The spectral gap from a supersymmetric partner

(a) On the line let W = −(3/2)e^(−2x) + e^x and H₋ = −d²/dx² + W² − W′. Bound the gap Δ above its ground state.
(b) As in (a), with W = −2e^(−2x) + e^x.
(c) As in (a), with W = −3e^(−2x) + e^x.

Bounds are rounded outwards (lower ones down, upper ones up). Percentages come from the rounded numbers as printed.

(a) With Q = d/dx + W, H₋ = Q†Q annihilates the normalizable exp(−∫W). QQ† has the same spectrum without that zero, so Δ is the lowest level of H = QQ† = −d²/dx² + V, with V = W² + W′. Put y = e^(−x) > 0, so that y′ = −y and V = 9y⁴/4 + 3y² − 3y + 1/y + 1/y².

As H = H₋ + 2W′ and
  y(2W′ − 27/5) = 6y³ − 27y/5 + 2 = 6y(y − 1/2)² + 6(y − 23/40)² + 13/800 ≥ 0
the Bakry–Émery bound is Δ ≥ 27/5 = 5.4.

For real w(x), integrating ‖ψ′ + wψ‖² by parts gives H = A†A + U, with A = d/dx + w and U = V + w′ − w². As A†A ≥ 0, Δ ≥ inf U, and a number lies under U if the difference can be written with no negative term.

With w = by + a, U = 9y⁴/4 + (3 − b²)y² − (2ab + b + 3)y − a² + 1/y + 1/y², and inf U is largest near a = 3.42 and b = −4.88. For w = 41/12 − 29y/6,
  w′ = 29y/6 and w² = 841y²/36 − 1189y/36 + 1681/144
  U = 9y⁴/4 − 733y²/36 + 1255y/36 − 1681/144 + 1/y + 1/y²
  y²(U − 5939/900) = 9y⁶/4 − 733y⁴/36 + 1255y³/36 − 7309y²/400 + y + 1 = (y − 3/5)²[(y − 4/3)²(9y²/4 + 87y/10 + 571/450) + 3899y/13500 + 65029/202500] + (4519/10000)(y − 2/5)² ≥ 0
so Δ ≥ 5939/900 > 6.598.

With w = ky + b + a/y, U = 9y⁴/4 + (3 − k²)y² − (2bk + k + 3)y − 2ak − b² + (−2ab + a + 1)/y + (1 − a²)/y², and inf U is largest near a = 0.765, b = 1.70 and k = −3.80. For w = −59y/16 + 25/16 + 13/(16y),
  w′ = 59y/16 + 13/(16y) and w² = 3481y²/256 − 1475y/128 − 909/256 + 325/(128y) + 169/(256y²)
  U = 9y⁴/4 − 2713y²/256 + 1563y/128 + 909/256 − 93/(128y) + 87/(256y²)
  y²(U − 1795/256) = 9y⁶/4 − 2713y⁴/256 + 1563y³/128 − 443y²/128 − 93y/128 + 87/256 = (y − 1)²[y(y − 5/12)²(9y/4 + 51/8) + (275/256)(y − 419/825)² + 41/158400] + (9/64)(y − 2/3)² ≥ 0
so Δ ≥ 1795/256 > 7.011.

No orthogonality is needed for an upper bound on the partner. Take ψ = φ = y^(9/2) e^(−6y), so that ψ′/φ = 6y − 9/2. Averaging over the normalized φ², ⟨yⁿ⁺¹⟩/⟨yⁿ⟩ = (n + 9)/12, so ⟨1/y²⟩ = 18/7, ⟨1/y⟩ = 3/2, ⟨y⟩ = 3/4, ⟨y²⟩ = 5/8 and ⟨y⁴⟩ = 55/96. Then
  kinetic = ⟨36y² − 54y + 81/4⟩ = 45/2 − 81/2 + 81/4 = 9/4
  potential = ⟨9y⁴/4 + 3y² − 3y + 1/y + 1/y²⟩ = 165/128 + 15/8 − 9/4 + 3/2 + 18/7 = 4467/896
and Δ ≤ 9/4 + 4467/896 = 6483/896 < 7.236.

So 7.011 ≤ Δ ≤ 7.236, a gap of 3.1% of Δ itself. Numerically (uncertified) Δ ≈ 7.1823. On the same scale the lower bounds 5.400, 6.598 and 7.011 miss it by 25%, 8.1% and 2.4%, and the upper by 0.75%.

(b) Put y = e^(−x) > 0, so that y′ = −y and V = 4y⁴ + 4y² − 4y + 1/y + 1/y².

As H = H₋ + 2W′ and
  y(2W′ − 6) = 8y³ − 6y + 2 = (y − 1/2)²(8y + 8) ≥ 0
the Bakry–Émery bound is Δ ≥ 6.

With w = by + a, U = 4y⁴ + (4 − b²)y² − (2ab + b + 4)y − a² + 1/y + 1/y², and inf U is largest near a = 3.76 and b = −5.81. For w = 15/4 − 23y/4,
  w′ = 23y/4 and w² = 529y²/16 − 345y/8 + 225/16
  U = 4y⁴ − 465y²/16 + 359y/8 − 225/16 + 1/y + 1/y²
  y²(U − 29/4) = 4y⁶ − 465y⁴/16 + 359y³/8 − 341y²/16 + y + 1 = (y − 1/2)²[(y − 6/5)²(4y² + 68y/5 + 327/400) + 381y/2000 + 3537/40000] + (7/4)(y − 5/8)² ≥ 0
so Δ ≥ 29/4 = 7.25.

Take ψ = φ = y⁵ e^(−15y/2), so that ψ′/φ = 15y/2 − 5. Averaging over the normalized φ², ⟨yⁿ⁺¹⟩/⟨yⁿ⟩ = (n + 10)/15, so ⟨1/y²⟩ = 25/8, ⟨1/y⟩ = 5/3, ⟨y⟩ = 2/3, ⟨y²⟩ = 22/45 and ⟨y⁴⟩ = 1144/3375. Then
  kinetic = ⟨225y²/4 − 75y + 25⟩ = 55/2 − 50 + 25 = 5/2
  potential = ⟨4y⁴ + 4y² − 4y + 1/y + 1/y²⟩ = 4576/3375 + 88/45 − 8/3 + 5/3 + 25/8 = 146783/27000
and Δ ≤ 5/2 + 146783/27000 < 7.94.

So 7.25 ≤ Δ ≤ 7.94, a gap of 8.8% of Δ itself. Numerically (uncertified) Δ ≈ 7.861. On the same scale the lower bounds 6.00 and 7.25 miss it by 24% and 7.8%, and the upper by 1.0%.

(c) Put y = e^(−x) > 0, so that y′ = −y and V = 9y⁴ + 6y² − 6y + 1/y + 1/y².

As H = H₋ + 2W′ and
  y(2W′ − 41/6) = 12y³ − 41y/6 + 2 = 12y(y − 5/12)² + 10(y − 107/240)² + 71/5760 ≥ 0
the Bakry–Émery bound is Δ ≥ 41/6 > 6.83.

With w = by + a, U = 9y⁴ + (6 − b²)y² − (2ab + b + 6)y − a² + 1/y + 1/y², and inf U is largest near a = 4.29 and b = −7.45. For w = 17/4 − 59y/8,
  w′ = 59y/8 and w² = 3481y²/64 − 1003y/16 + 289/16
  U = 9y⁴ − 3097y²/64 + 1025y/16 − 289/16 + 1/y + 1/y²
  y²(U − 67/8) = 9y⁶ − 3097y⁴/64 + 1025y³/16 − 423y²/16 + y + 1 = (y − 1/2)²[(y − 1)²(9y² + 27y + 3) + (1/4)(y − 2)²] + 7y⁴/64 + y³/16 ≥ 0
so Δ ≥ 67/8 > 8.37.

Take ψ = φ = y^(11/2) e^(−9y), so that ψ′/φ = 9y − 11/2. Averaging over the normalized φ², ⟨yⁿ⁺¹⟩/⟨yⁿ⟩ = (n + 11)/18, so ⟨1/y²⟩ = 18/5, ⟨1/y⟩ = 9/5, ⟨y⟩ = 11/18, ⟨y²⟩ = 11/27 and ⟨y⁴⟩ = 1001/4374. Then
  kinetic = ⟨81y² − 99y + 121/4⟩ = 33 − 121/2 + 121/4 = 11/4
  potential = ⟨9y⁴ + 6y² − 6y + 1/y + 1/y²⟩ = 1001/486 + 22/9 − 11/3 + 9/5 + 18/5 = 15157/2430
and Δ ≤ 11/4 + 15157/2430 = 43679/4860 < 8.99.

So 8.37 ≤ Δ ≤ 8.99, a gap of 6.9% of Δ itself. Numerically (uncertified) Δ ≈ 8.936. On the same scale the lower bounds 6.83 and 8.37 miss it by 24% and 6.3%, and the upper by 0.60%.